Two fermions and an impurity in a one-dimensional trap

Two identical fermions A of mass 3 and an atom B of mass 2 move on a continuous line, each in a harmonic trap with ħ = ω = 1. Pairs repel by gδ(x − x′), with g(AB) = 3. E is the second level of even parity of the internal motion, without the centre of mass's ½.

Bounds are rounded outwards (lower ones down, upper ones up). Gaps come from the printed numbers.

In mass-scaled coordinates this is a plane oscillator, where a pair of reduced mass μ makes a δ line of strength γ = g√μ: 3√(6/5) = 3.2863 for AB. Each ordering fills a wedge of angle φ, with cos²φ = (3/2) × (6/5)/3² = 1/5 (63.435°) for AAB and cos²φ = (6/5) × (6/5)/2² = 9/25 (53.130°) for ABA. Free levels are 3, 5, 5, 7, 7, 7, 9, 9, …, and hard cores on all three pairs give 3 + 180°/63.435° in AAB, so 5 ≤ E ≤ 5.838.

In the free states with (3, 1) and (1, 3) quanta along and across AA, √π V = 2 × 3.2863 × [[44/125, −4/125], [−4/125, 74/125]] ≈ [[2.314, −0.210], [−0.210, 3.891]], with eigenvalues 2.287 and 3.918, so first order estimates 5 + 2.287/√π = 6.290, beyond even the hard-core value.

Weinstein weakens each line by letting it act on only n Hermite modes. With G their free resolvent, each negative eigenvalue of 1/γ + G(ε) is a level lifted above ε. One mode for each line lifts this level by less than 0.01.

Rayleigh–Ritz with polynomials in each wedge's polar coordinates gives upper bounds. Gaps are relative to the shift from 5, about 0.577.
n | trial functions | lower | upper | gap | time
1 | hard cores | 5.00 | 5.84 | 146% | 40 ms
2 | hard cores | 5.20 | 5.84 | 111% | 40 ms
4 | 36 | 5.5765 | 5.5790 | 0.43% | 50 ms
8 | 78 | 5.5766579 | 5.5766612 | 0.00057% | 70 ms
16 | 170 | 5.57666084 | 5.57666109 | 4.3×10⁻⁵% | 0.12 s
So 5.57666084 ≤ E ≤ 5.57666109.

The same methods enclose the other low levels of this symmetry.
level | free | bounds (lower at n = 8) | all cores hard
lowest | 3 | [3.613848, 3.613849] | 1 + 180°/63.435° ≈ 3.838 in AAB
third | 5 | [6.178710, 6.178711] | 1 + 360°/63.435° ≈ 6.675 in AAB
fourth | 7 | [7.230675, 7.230676] | 1 + 360°/53.130° ≈ 7.776 in ABA
fifth | 7 | [7.546829, 7.546840] | 5 + 180°/63.435° ≈ 7.838 in AAB
sixth | 7 | [8.138582, 8.138584] | 3 + 360°/63.435° ≈ 8.675 in AAB

Scaling all couplings:
g(AB) | lower at n = 16 | upper
0.3 | 5.1199877 | 5.1199878
1.5 | 5.4202105 | 5.4202107
6 | 5.6916947 | 5.6916952
30 | 5.8059563 | 5.8059572